Local energies of the Kitaev chain in a field

Each cell n ∈ ℤ has two spins ½, with Pauli matrices (Xₙ, Yₙ, Zₙ) and (X′ₙ, Y′ₙ, Z′ₙ), and

H = Σₙ [−ZₙZ′ₙ − 1.5 Y′ₙYₙ₊₁ − 2 (Xₙ + X′ₙ)].

Bound the ground-state energy per cell, e, by Barta's inequality with Jastrow functions.

Bounds are rounded outwards (lower ones down, upper ones up), but a fraction's decimal after ≈ is rounded to the nearest. Gaps come from the printed bounds.

No pattern of turns by π about z, repeating every one or two cells, makes all off-diagonal elements negative. So replace each by minus its size, which gives an energy e′ ≤ e. The gaps below include e − e′. The ground state is then nonnegative, so for any ψ > 0, e′ is an average of the local energy Hψ/ψ per cell over configurations, and at least its minimum. A pattern lists the sites in the order 1, 1′, 2, … and repeats.

For ψ = 1 the local energy is −6.5 on ↑↑, −4.5 on ↑↓, −5.5 on ↑↑↑↓ and −35/6 on ↑↑↑↑↑↓, and a search of all patterns finds nothing lower than −6.5.

For ψ = Πₙ u^((1/2) ZₙZ′ₙ), lowering Z′ₙ and lowering Zₙ₊₁ multiplies ψ by u^(−Zₙ − Z′ₙ₊₁); lowering Z′ₙ and raising Zₙ₊₁, by u^(−Zₙ + Z′ₙ₊₁); lowering Zₙ, by u^(−Z′ₙ); lowering Z′ₙ, by u^(−Zₙ) (with the values before the move).

pattern | local energy | at u = 8/7
↑↑ | −1 − 1.5u⁻² − 4u⁻¹ | −5.6484
↑↓ | 1 − 4u − 1.5u² | −5.5306
↑↑↑↓ | −1.5 − 2(u⁻¹ + u) | −5.5357
↑↑↑↑↑↓ | −4/3 − 0.5u⁻² − (8/3)u⁻¹ − (4/3)u | −5.5733

Each piece of the local energy depends on at most four consecutive spins, so a configuration is a path through overlapping words, and the lowest is a cycle. The table shows a few, including the lowest from a search of them all, the pattern ↑↑, so e ≥ −723/128 ≈ −5.6484.

A matrix-product state of bond dimension 8 gives e ≤ −4.380783. Each row below optimizes one factor for every product of z components of its type and of even degree. Distances count places in the order above. The factors printed above were simplified, so a row of the same type can do better. A gap is the distance to −4.380783 as a fraction of |e| ≈ 4.380783.

products | factors | e ≥ | gap | some lowest patterns | time
pairs, distance ≤ 1 | 2 | −5.601 | 28% | ↑↑, ↑↓, ↑↑↓↓ | 0.01 s
pairs, distance ≤ 2 | 4 | −5.601 | 28% | ↑↑, ↑↓, ↑↑↓↓ | 0.01 s
pairs, distance ≤ 3 | 6 | −5.601 | 28% | ↑↑, ↑↓, ↑↑↓↓ | 0.01 s
pairs, distance ≤ 4 | 8 | −5.601 | 28% | ↑↑, ↑↓, ↑↑↓↓ | 0.02 s
pairs, distance ≤ 5 | 10 | −5.601 | 28% | ↑↑, ↑↓, ↑↑↓↓ | 0.08 s
pairs, distance ≤ 6 | 12 | −5.601 | 28% | ↑↑, ↑↓, ↑↑↓↓ | 0.4 s
degree ≤ 4, distance ≤ 3 | 8 | −5.573 | 27% | ↑↑, ↑↑↑↓, ↑↑↓↓ | 0.03 s
degree ≤ 4, distance ≤ 4 | 16 | −5.573 | 27% | ↑↑, ↑↑↑↓, ↑↑↓↓ | 0.05 s

So local energies and that state give −5.573 ≤ e ≤ −4.380783. The lower bound comes from the optimized factors of the row “degree ≤ 4, distance ≤ 4”, by a separate certificate that is not printed. For comparison, locally translation-invariant density matrices on seven spins give e ≥ −4.380797 (0.4 s), a gap of 0.000014, which is 85158 times narrower than the 1.192217 of local energies. Altogether, with those density matrices, −4.380797 ≤ e ≤ −4.380783.